Two-electron density-matrix bounds for SBr, (9e, 6o)

The bond length is set to 2.14 Å. H is the Coulomb Hamiltonian of 9 electrons in the 6 natural orbitals of a ²B₁ CASSCF/def2-SVP solution, with 21 inner orbitals (12 a₁, 1 a₂, 4 b₁, 4 b₂) kept full. This finite model is defined by its integrals in double precision, and its lower bounds say nothing about the continuum.

Orbitals (C2v labels; main atomic weights):
1 (b₂): π; Br 4p 71%, S 3p 28%
2 (b₂): π*; S 3p 72%, Br 4p 28%
3 (b₁): π; Br 4p 88%, S 3p 12%
4 (a₁): σ; Br 4p 55%, S 3p 42%
5 (b₁): π*; S 3p 88%, Br 4p 12%
6 (a₁): σ*; S 3p 50%, Br 4p 40%

The determinant Φ with occupations |222210⟩ and unpaired spins up lies at −2969.4707 hartree. E is H's lowest doublet eigenvalue, in millihartree (mEh) from there, and −E will be called the correlation energy. How closely does each positivity condition bound E, and what does it forbid?

Energy bounds are rounded outwards (lower ones down, upper ones up). The gaps and percentages that follow come from the printed numbers, and are rounded up where marked ≤ and down where marked ≥.

⟨H⟩ is linear in the one- and two-electron density matrices (the moments), so its minimum under conditions that every state obeys is a lower bound, here certified in interval arithmetic. The minimizing moments are called the optimum. With annihilators a, occupations n = a†a and their total N, ⟨B†B⟩ ≥ 0 for any linear combination B of monomials aa (D), a†a† (Q) or a†a (G). For aaa (T1) or a†aa (T2), the three-electron terms cancel in ⟨B†B + BB†⟩ ≥ 0. With S_z = S = 1/2, the sum rules are ⟨X(N↑ − 5)⟩ = ⟨X(N↓ − 4)⟩ = ⟨XS₊⟩ = 0 for X = 1 or a†a. They fix 10 ↑↑, 20 ↑↓ and 6 ↓↓ electron pairs, and 0, 2 and 1 hole pairs. The 276 distinct moments fill blocks of these sizes.
operators | A₁ | A₂ | B₁ | B₂
D, Q, ΔS_z = 0 | 12 | 8 | 8 | 8
D, Q, ΔS_z = ±1 | 3 | 4 | 4 | 4
G, ΔS_z = 0 | 24 | 16 | 16 | 16
G, ΔS_z = ±1 | 12 | 8 | 8 | 8
T1, ΔS_z = ±1/2 | 22 | 24 | 22 | 22
T1, ΔS_z = ±3/2 | 4 | 8 | 4 | 4
T2, ΔS_z = ±1/2 | 78 | 72 | 78 | 78
T2, ΔS_z = ±3/2 | 22 | 24 | 22 | 22

H couples Φ by V = 111 mEh to a function with occupations |222012⟩ that lies Δ = 790 above it, so those two alone reach about Δ/2 − √(V² + Δ²/4) = −15. Full CI (18 ²B₁ functions) gives a state Ψ with the leading weights |222210⟩ 0.9698, |222012⟩ 0.0157, |221121⟩ 0.0106, |222111⟩ 0.0016, |202212⟩ 0.0010, |221022⟩ 0.0006 and occupations 1.999, 1.998, 1.988, 1.955, 1.011, 0.048. Ψ proves E ≤ −24.4023 and is numerically exact, so a lower bound's gap to that is its own slack. Among cheaper upper bounds, CISD (13 functions) gives −23.79, with excitations counted by orbital occupations.

In the ladder, Pauli caps each spin orbital at one electron. An eigenvalue is the least value of a condition's mean square over B with coefficients of norm 1, and the last column has those below −10⁻⁵ of the next two conditions, at each optimum.
conditions | E ≥ | gap | gap over −E | seconds | eigenvalues
D | −2945 | 2920.5977 | 11969% | 0.05 | Q −3.1, G −14
D+Pauli | −2870 | 2845.5977 | 11661% | 0.06 | Q −1.0, G −6.5
DQ | −54.5 | 30.0977 | 123% | 0.1 | G −0.13, T1 −0.13
DG | −34.03 | 9.6277 | 39% | 0.1 | Q −0.050, T1 −0.021
DQG | −24.814 | 0.4117 | 1.7% | 0.2 | T1 −0.00099, T2 −0.0021
DQG+T1 | −24.707 | 0.3047 | 1.2% | 0.4 | T2 −0.00069
DQG+T2 | −24.4024 | 0.0001 | ≤ 0.00041% | 1.6 | –
DQG+T1+T2 | −24.4024 | 0.0001 | ≤ 0.00041% | 1.8 | –

D alone lets orbital 5 [π*] hold 3.52 electrons, and Pauli closes 2.6% of the D gap.

The D+Pauli optimum violates Q, for example on orbitals 1 [π] and 2 [π*]. For B = a†₁↑a†₂↑, B†B = (1−n₁↑)(1−n₂↑) = 1 − n₁↑ − n₂↑ + n₁↑n₂↑ has the rounded mean 0.000 in Ψ, but −1.000 in that optimum. In all, Q closes 99% of the D+Pauli gap. Imposing this inequality alone gains next to nothing. All of Q on these 2 orbitals gives E ≥ −2762, or 3.8% of the gain from Q.

The DQ optimum violates G, for example on orbitals 3 [π], 4 [σ], 5 [π*] and 6 [σ*]. Take B₁ = a†₆↑a₄↑, B₂ = a†₅↓a₃↓ and B₃ = a†₄↓a₆↓.
rounded mean of | Ψ | DQ
B₁†B₁ = n₄↑(1−n₆↑) = n₄↑ − n₄↑n₆↑ | 0.974 | 0.943
B₂†B₂ = n₃↓(1−n₅↓) = n₃↓ − n₃↓n₅↓ | 0.987 | 0.912
B₃†B₃ = (1−n₄↓)n₆↓ = n₆↓ − n₄↓n₆↓ | 0.021 | 0.054
B₁†B₂ = a†₄↑a₆↑a†₅↓a₃↓ = −a†₄↑a†₅↓a₆↑a₃↓ | −0.008 | −0.004
B₁†B₃ = a†₄↑a₆↑a†₄↓a₆↓ = a†₄↑a†₄↓a₆↓a₆↑ | −0.123 | −0.225
B₂†B₃ = a†₃↓a₅↓a†₄↓a₆↓ = a†₃↓a†₄↓a₆↓a₅↓ | 0.065 | 0.219
For B = B₁ − B₂ + 3B₃, the last column gives ⟨B†B⟩ = 0.943 + 0.912 + 9×0.054 + 2×0.004 − 6×0.225 − 6×0.219 = −0.315, against 1.038 in Ψ. In all, G closes 99% of the DQ gap. Imposing this 3×3 block alone gives E ≥ −51.4, or 10% of the gain from G. All of G on these 4 orbitals gives E ≥ −51.2, or 11% of that gain.

The DG optimum violates Q, for example on orbitals 1 [π], 2 [π*], 3 [π] and 5 [π*]. Take B₁ = a†₂↓a†₅↓ and B₂ = a†₁↓a†₃↓.
rounded mean of | Ψ | DG
B₁†B₁ = (1−n₂↓)(1−n₅↓) = 1 − n₂↓ − n₅↓ + n₂↓n₅↓ | 0.001 | 0.025
B₂†B₂ = (1−n₁↓)(1−n₃↓) = 1 − n₁↓ − n₃↓ + n₁↓n₃↓ | 0.000 | 0.005
B₁†B₂ = a₅↓a₂↓a†₁↓a†₃↓ = a†₁↓a†₃↓a₅↓a₂↓ | 0.000 | −0.045
In the last column the cross term's size exceeds the Cauchy–Schwarz limit √(0.025×0.005) = 0.011. For B = B₁ + B₂, ⟨B†B⟩ = 0.025 + 0.005 − 2×0.045 = −0.060, against 0.001 in Ψ. In all, Q closes 96% of the DG gap. Imposing this 2×2 block alone gives E ≥ −33.55, or 5.2% of the gain from Q. All of Q on these 4 orbitals gives E ≥ −28.89, or 56% of that gain.

The DQG optimum violates T1, for example on orbitals 2 [π*], 3 [π], 4 [σ] and 6 [σ*]. Take B₁ = a₄↓a₃↓a₃↑, B₂ = a₄↓a₂↓a₂↑ and B₃ = a₆↓a₆↑a₄↓ (braces are anticommutators).
rounded mean of | Ψ | DQG
{B₁†, B₁} = n₃↑n₃↓n₄↓ + (1−n₃↑)(1−n₃↓)(1−n₄↓) = 1 − n₃↑ − n₃↓ − n₄↓ + n₃↑n₃↓ + n₃↑n₄↓ + n₃↓n₄↓ | 0.9714 | 0.9706
{B₂†, B₂} = n₂↑n₂↓n₄↓ + (1−n₂↑)(1−n₂↓)(1−n₄↓) | 0.9769 | 0.9512
{B₃†, B₃} = n₄↓n₆↑n₆↓ + (1−n₄↓)(1−n₆↑)(1−n₆↓) | 0.0018 | 0.0013
{B₁†, B₂} = [n₄↓ + (1−n₄↓)]a†₃↑a†₃↓a₂↓a₂↑ = a†₃↑a†₃↓a₂↓a₂↑ | 0.0007 | 0.0008
{B₁†, B₃} = [n₄↓ + (1−n₄↓)]a†₃↑a†₃↓a₆↓a₆↑ = a†₃↑a†₃↓a₆↓a₆↑ | −0.0205 | −0.0207
{B₂†, B₃} = [n₄↓ + (1−n₄↓)]a†₂↑a†₂↓a₆↓a₆↑ = a†₂↑a†₂↓a₆↓a₆↑ | −0.0314 | −0.0352
For B = B₁ + B₂ + 30B₃, the last column gives ⟨B†B + BB†⟩ = 0.9706 + 0.9512 + 900×0.0013 + 2×0.0008 − 60×0.0207 − 60×0.0352 = −0.2606, against 0.4557 in Ψ. In all, T1 closes 26% of the DQG gap. Imposing this 3×3 block alone gives E ≥ −24.800, or 13% of the gain from T1. All of T1 on these 4 orbitals gives E ≥ −24.800, or 13% of that gain.

The DQG optimum violates T2, for example on orbitals 2 [π*], 4 [σ], 5 [π*] and 6 [σ*]. Take B₁ = a†₆↑a₄↓a₂↓, B₂ = a†₂↑a₆↓a₄↓ and B₃ = a†₅↑a₅↓a₂↓, with {B₂†, B₃} = 0.
rounded mean of | Ψ | DQG
{B₁†, B₁} = n₂↓n₄↓(1−n₆↑) + (1−n₂↓)(1−n₄↓)n₆↑ = n₆↑ + n₂↓n₄↓ − n₂↓n₆↑ − n₄↓n₆↑ | 0.9698 | 0.9441
{B₂†, B₂} = (1−n₂↑)n₄↓n₆↓ + n₂↑(1−n₄↓)(1−n₆↓) | 0.0022 | 0.0014
{B₃†, B₃} = n₂↓(1−n₅↑)n₅↓ + (1−n₂↓)n₅↑(1−n₅↓) | 0.0021 | 0.0012
{B₁†, B₂} = [n₄↓ + (1−n₄↓)]a†₂↑a†₂↓a₆↓a₆↑ = a†₂↑a†₂↓a₆↓a₆↑ | −0.0314 | −0.0352
{B₁†, B₃} = −[n₂↓ + (1−n₂↓)]a†₄↓a†₅↑a₆↑a₅↓ = −a†₄↓a†₅↑a₆↑a₅↓ | −0.0318 | −0.0306
For B = B₁ + 11B₂ + 10B₃, the last column gives ⟨B†B + BB†⟩ = 0.9441 + 121×0.0014 + 100×0.0012 − 22×0.0352 − 20×0.0306 = −0.1529, against 0.1192 in Ψ. In all, T2 closes 99.98% of the DQG gap. Imposing this 3×3 block alone gives E ≥ −24.756, or 14% of the gain from T2. All of T2 on these 4 orbitals gives E ≥ −24.749, or 16% of that gain.

The DQG+T1 optimum violates T2, for example on orbitals 3 [π] and 5 [π*]. For B = a†₃↑a₅↓a₃↓, {B†, B} = (1−n₃↑)n₃↓n₅↓ + n₃↑(1−n₃↓)(1−n₅↓) = n₃↑ − n₃↑n₃↓ − n₃↑n₅↓ + n₃↓n₅↓ has the mean 0.0001 in Ψ, but −0.0002 in that optimum. In all, T2 closes 99.97% of the DQG+T1 gap. Imposing this inequality alone gives E ≥ −24.701, or 2.0% of the gain from T2. All of T2 on these 2 orbitals gives E ≥ −24.697, or 3.3% of that gain.

The optima's moments, here and above, are uncertified. In this selection, n with no arrow counts both spins, and S is an orbital's spin.
rounded mean of | Ψ | DQG+T1+T2 | DQG+T1 | DQG | DQ
n₁ | 1.999 | 1.999 | 1.998 | 1.998 | 1.999
n₂ | 1.998 | 1.998 | 1.981 | 1.971 | 1.987
n₃ | 1.988 | 1.988 | 1.987 | 1.987 | 1.924
n₄ | 1.955 | 1.955 | 1.954 | 1.954 | 1.893
n₅ | 1.011 | 1.011 | 1.029 | 1.039 | 1.087
n₆ | 0.048 | 0.048 | 0.050 | 0.051 | 0.111
a†₆↑a†₆↓a₄↓a₄↑ | −0.123 | −0.123 | −0.125 | −0.125 | −0.225
a†₆↑a†₆↓a₂↓a₂↑ | −0.031 | −0.031 | −0.034 | −0.035 | −0.050
a†₆↑a†₆↓a₃↓a₃↑ | −0.020 | −0.020 | −0.021 | −0.021 | −0.018
S₄·S₆ | −0.007 | −0.007 | −0.008 | −0.008 | 0.000

So −24.4024 ≤ E ≤ −24.4023. CISD provably holds at least 23.79/24.814 ≥ 95.8% of the correlation energy by DQG, and 23.79/24.4024 ≥ 97.4% by DQG+T1+T2.